Quantum energy of scalar vibrations on a three-dimensional net with coordination 5 and 7 at T = 1/2

The infinite net has sites A and B in each cell (r₁,r₂,r₃). The bonds are A–A(1,0,0), A–A(0,1,0), A–B, A–B(−1,1,0), A–B(−1,0,−1), B–B(0,1,0) and their translates, where a bare letter means cell 0. Each site has one displacement u, with mass 1 on A and 4 on B. Bonds have energy ½κ(u − u′)², with κ = 1 on every bond. With ħ and Boltzmann's constant 1, bound W, the excess of the quantum over the classical mean energy per mode.

Bounds are rounded outwards (lower ones down, upper ones up), and the gaps between them come from the printed numbers.

W is the mean of g = T(y coth y − 1), y = √x, over the eigenvalues x = ω² of D, the matrix of force constants with each row divided by the mass of its site. As a sum of 2Tx/(x + ν²) over Matsubara frequencies ν, g(x) has derivatives of alternating sign. The absolute entries of D map the site weights (6, 1) to (69, 25/4), at most 23/2 times as much, so x ≤ 23/2.

Site A has three springs to mass 4 and four springs to mass 1, so Dᵢᵢ = 7 and (D²)ᵢᵢ = 7² + 3×1/4 + 4×1 = 215/4.
Site B has two springs to mass 4 and three springs to mass 1, so Dᵢᵢ = 5/4 and (D²)ᵢᵢ = (5/4)² + 2×1/16 + 3×1/4 = 39/16.

For k = 0, 1, …, the moments mₖ = ⟨xᵏ⟩ begin 1, 33/8, 899/32, 28671/128, 976595/512, 34700163/2048. The means of (23/2 − x)xᵏ begin 59/8, 619/32, 12683/128, 342271/512, 10223207/2048, 322690333/8192.

A Gauss, Radau or Lobatto rule replaces the spectrum by a few weighted nodes with the same moments up to order K, fixing none, one or both ends of x's range as nodes. The others are the roots of a polynomial that is orthogonal under the weight which vanishes at those ends. The rule integrates a Hermite interpolant of g, whose remainder has one sign, so rules with a node at 0 give lower bounds and the others upper bounds.
K = 1: Lobatto gives (59/92) g(0) + (33/92) g(23/2), so W ≥ 0.430.
   Gauss gives g(33/8), so W ≤ 0.552.
K = 2: Radau gives (709/1798) g(0) + 0.6057 g(899/132), so W ≥ 0.496.
   Radau gives 0.8308 g(619/236) + (709/4190) g(23/2) ≈ 0.3122 + 0.2030, so W ≤ 0.516.
K = 3: Lobatto gives 0.3129 g(0) + 0.59212 g(5.1224) + 0.09495 g(23/2) ≈ 0 + 0.38866 + 0.11389, so W ≥ 0.5025.
   Gauss, from the roots of 5672x² − 55350x + 68971, gives 0.6105 g(1.466) + 0.3895 g(8.292) ≈ 0.1364 + 0.3696, so W ≤ 0.5060.
K = 4: Radau, from the roots of 275884x² − 3226203x + 6991583, gives 0.2051 g(0) + 0.485313 g(2.87293) + 0.3095669 g(8.821127) ≈ 0 + 0.197337 + 0.307355, so W ≥ 0.50469.
   Radau, from the roots of 486848x² − 4114404x + 4250605, gives 0.54822 g(1.2049) + 0.40694 g(7.2462) + 0.044843 g(23/2) ≈ 0.10215 + 0.34930 + 0.05379, so W ≤ 0.50524.

Gaps are relative to the last row's midpoint, W ≈ 0.505.
K | W ≥ | W ≤ | gap/W
5 | 0.504989 | 0.505086 | 0.019%
6 | 0.505052 | 0.505067 | 0.0030%
7 | 0.5050583 | 0.5050611 | 0.00055%
8 | 0.50505969 | 0.50506020 | 0.00010%
These rules and 16 exact moments took 0.07 s. The Wigner–Kirkwood series begins 11/16 − 899/2880 + 9557/40320 − 195319/967680 ≈ 0.4105. At K = 8, knowing only x ≤ 23 gives W ≤ 0.50506055, and having no ceiling W ≤ 0.50506105, which multiply the gap by 1.7 and 2.7.

Taking diagonal elements on A alone, with moments 1, 7, 215/4, 7015/16, 240101/64, 8542689/256, …, bounds its kinetic energy per coordinate: 0.66125704 ≤ ⟨p²/2m⟩ ≤ 0.66125719, where classically it is 1/4.